A two-dimensional donor with Rashba coupling, in a Zeeman field

In effective atomic units, H = ½p² + 3(σ_xp_y − σ_yp_x) − ½σ_z − 1/r, with Pauli matrices σ. Enclose E, the lowest level with J_z = L_z + σ_z/2 = 3/2, in the 2D continuum.

Bounds, including intermediate ones, are rounded outwards (lower ones down, upper ones up), and each ε up to which W ≥ 0 is proved is rounded down. Gaps and percentages come from the printed numbers.

Without the attraction, H₀ has the lowest band ½p² − √((3p_y)² + (3p_x)² + 0.5²). At its minimum the spin makes an angle with the field whose cosine is 1/18, and the energy is E₀ = −3²/2 − 0.5²/18 = −325/72.

Absorbing the coupling into a matrix gauge field costs at most (9 + 9)/2, so the diamagnetic inequality gives E ≥ −2 − 9 − 0.5 = −11.5. Giving 0.09p² to the attraction puts its lowest level in this sector, n = 3/2, at −(2/9)/0.18. Then the band of H₀ − 0.09p² starts at −3²/1.64 − 0.82·0.5²/18 ≥ −5.500. Together, E ≥ −6.735. From above, the trial function r e^(−λr) with n, m, spin = 3/2, 1, ↑ has ⟨H⟩ = 0.5λ² − (2/3)λ − 0.5, and λ = 0.67 gives E ≤ −0.722.

To prove E ≥ ε, show that H − ε has no negative eigenvalue. For a share t of the kinetic energy, write H − ε = [t(p² + λ²)/2 − 1/r] + W. The bracket is diagonal in the Sturmians, which are Coulomb functions with the common exponent λ and ⟨1/r⟩ = 1. Its entries are tλn − 1, with n = radial nodes + |m| + ½, so only the first few are negative. If W ≥ 0, then W ≥ WP(PWP)⁻¹PW for any projector P (Aronszajn), and with P on a few Sturmians that leaves a finite matrix. For one function φ, with w = ⟨s, Wφ⟩ on each Sturmian s, the determinant changes sign, so that one negative eigenvalue is lifted, if ⟨φ, Wφ⟩ + Σw²/(tλn − 1) < 0. Sturmians left out of a table have w = 0.

Take t = 0.151, λ = 3.5 and ε = −6.24. Then the band of H₀ − 0.0755p² starts at −3²/1.698 − 0.849·0.5²/18 ≥ −5.31215. That is at least ε + tλ²/2 = −5.315125, so W ≥ 0. For the single Sturmian φ with n, m, spin = 3/2, 1, ↑,
  Wφ = [4.45725/r + 0.115 + 3(σ_xp_y − σ_yp_x) − ½σ_z]φ.
The table has each operator's element between s and φ at λ = 1. By scaling, w is their sum with the weights 0.115/3.5 ≈ 0.032857, 3 and −0.5/3.5 ≈ −0.14286, plus 4.45725 for s = φ.
s (n, m, spin) | overlap | σ_xp_y − σ_yp_x | σ_z | w | tλn − 1 | w²/(tλn − 1)
3/2, 1, ↑ | 3/2 | 0 | 3/2 | 4.292 | −0.20725 | −88.88
5/2, 1, ↑ | −√3/2 | 0 | −√3/2 | 0.09527 | 0.32125 | 0.028
5/2, 2, ↓ | 0 | √3 | 0 | 5.196 | 0.32125 | 84.04
The last column and ⟨φ, Wφ⟩ = 4.292 add up to −0.52 < 0. That lifts the bracket's only negative entry, so E ≥ −6.24.

A mixture φ = Σ c·s does better, at t = 0.082, λ = 5 and ε = −6. Then the band of H₀ − 0.041p² starts at −3²/1.836 − 0.918·0.5²/18 ≥ −4.91472. That covers ε + tλ²/2 = −4.975. With ⟨X⟩ for ⟨s, Xφ⟩ at λ = 5,
  w = ⟨s, Wφ⟩ = 4.59·n·c − 6.5⟨1⟩ + 3⟨σ_xp_y − σ_yp_x⟩ − 0.5⟨σ_z⟩.
s (n, m, spin) | c | ⟨1⟩ | ⟨σ_xp_y − σ_yp_x⟩ | ⟨σ_z⟩ | w | tλn − 1 | w²/(tλn − 1)
3/2, 1, ↑ | 20 | 7.0392 | −22.517 | 7.0392 | 20.875 | −0.385 | −1131.9
5/2, 1, ↑ | −6 | −6.18126 | 8.94427 | −6.18126 | 1.2516 | 0.025 | 62.660
5/2, 2, ↓ | −13 | −7.39443 | 35.3481 | 7.39443 | 1.2359 | 0.025 | 61.098
7/2, 1, ↑ | −1 | 0.99706 | 9.1924 | 0.99706 | 4.5328 | 0.435 | 47.233
7/2, 2, ↓ | 4 | 5.70689 | −13.4164 | −5.70689 | −10.231 | 0.435 | 240.63
9/2, 1, ↑ | 0 | 0.38730 | −4.8990 | 0.38730 | −17.408 | 0.845 | 358.63
9/2, 2, ↓ | 0 | −1.3856406 | −2.7386128 | 1.3856406 | 0.098005 | 0.845 | 0.0114
Here Σ cw = 348.5 and the last column sums to −361.6. Their total is negative, so E ≥ −6.

Now P takes all Sturmians with n ≤ N. The upper bound is Rayleigh–Ritz's in the same shells, with its own λ, and both are checked in interval arithmetic.
N | functions | λ | t | lower | upper | gap/binding | seconds, given λ
3/2 | 1 | 3.5 | 0.151 | −6.24 | −0.7 | 4.3 | 0.009
5/2 | 3 | 3.5 | 0.134 | −6.05 | −5.20 | 0.66 | 0.01
7/2 | 5 | 3.5 | 0.124 | −5.93 | −5.52 | 0.32 | 0.01
11/2 | 9 | 3.5 | 0.116 | −5.822 | −5.748 | 0.058 | 0.01
15/2 | 13 | 3.5 | 0.114 | −5.7980 | −5.7851 | 0.010 | 0.01
21/2 | 19 | 3.5 | 0.114 | −5.79297 | −5.79215 | 6.4e-4 | 0.01
29/2 | 27 | 3.5 | 0.114 | −5.7926386 | −5.792618 | 1.6e-5 | 0.01
41/2 | 39 | 3.5 | 0.11 | −5.792630606 | −5.792630528 | 6.1e-8 | 0.01
The binding energy obeys 1.278741639 ≤ E₀ − E ≤ 1.278741718, and relative gaps use its lower end. The earlier lower bounds fall short of the best upper one by 446% (diamagnetic inequality), 74% (shared kinetic energy), 35% (one-function projection) and 16% (mixture).

Perturbation theory from −2/9 adds −0.5 at first order, and −18 (|m| = 2) at second order. Its total, −18.7, is below the best lower bound by 1010% of the binding energy.

At N = 29/2 and λ = 3.5, a small t leaves more Sturmians with tλn < 1, and a large t makes W ≥ 0 fail sooner:
t | 1/(tλ) | W ≥ 0 is proved up to ε = | lower
0.01 | 28.6 | −4.621 | none found
0.03 | 9.52 | −4.837 | −5.79290
0.06 | 4.76 | −5.168 | −5.792688
0.114 | 2.51 | −5.790 | −5.7926386
0.22 | 1.30 | −7.128 | −7.13

The best Ritz function's moments (uncertified), with the first trial's in brackets, are ⟨1/r⟩ ≈ 1.62 (0.447), ⟨r⟩ ≈ 0.775 (2.99), ⟨σ_xp_y − σ_yp_x⟩ ≈ −3.29 (0) and ⟨σ_z⟩ ≈ 0.0870 (1.00). The weights of abs(m) = 1 and 2 are 0.5435 and 0.4565.

Varying a factor on the coupling:
factor | E₀ | binding at least | at most
0.3 | −0.5593 | 0.5653 | 0.5654
0.7 | −2.233 | 0.9981 | 0.9983
1 | −325/72 | 1.2787 | 1.2788
1.4 | −8.827 | 1.6239 | 1.6240

The sector's lowest level of H + gσ_z is concave in g, and its slope is the mean ⟨σ_z⟩. So the chords between lower bounds at ±g and E ≤ −5.792630528 enclose that mean.
g | lower at g | lower at −g | mean ≥ | ≤
0.1 | −5.784457002 | −5.801860702 | 0.081 | 0.093
0.01 | −5.791765690 | −5.793506087 | 0.0864 | 0.0876
0.002 | −5.792456777 | −5.792804857 | 0.08687 | 0.08717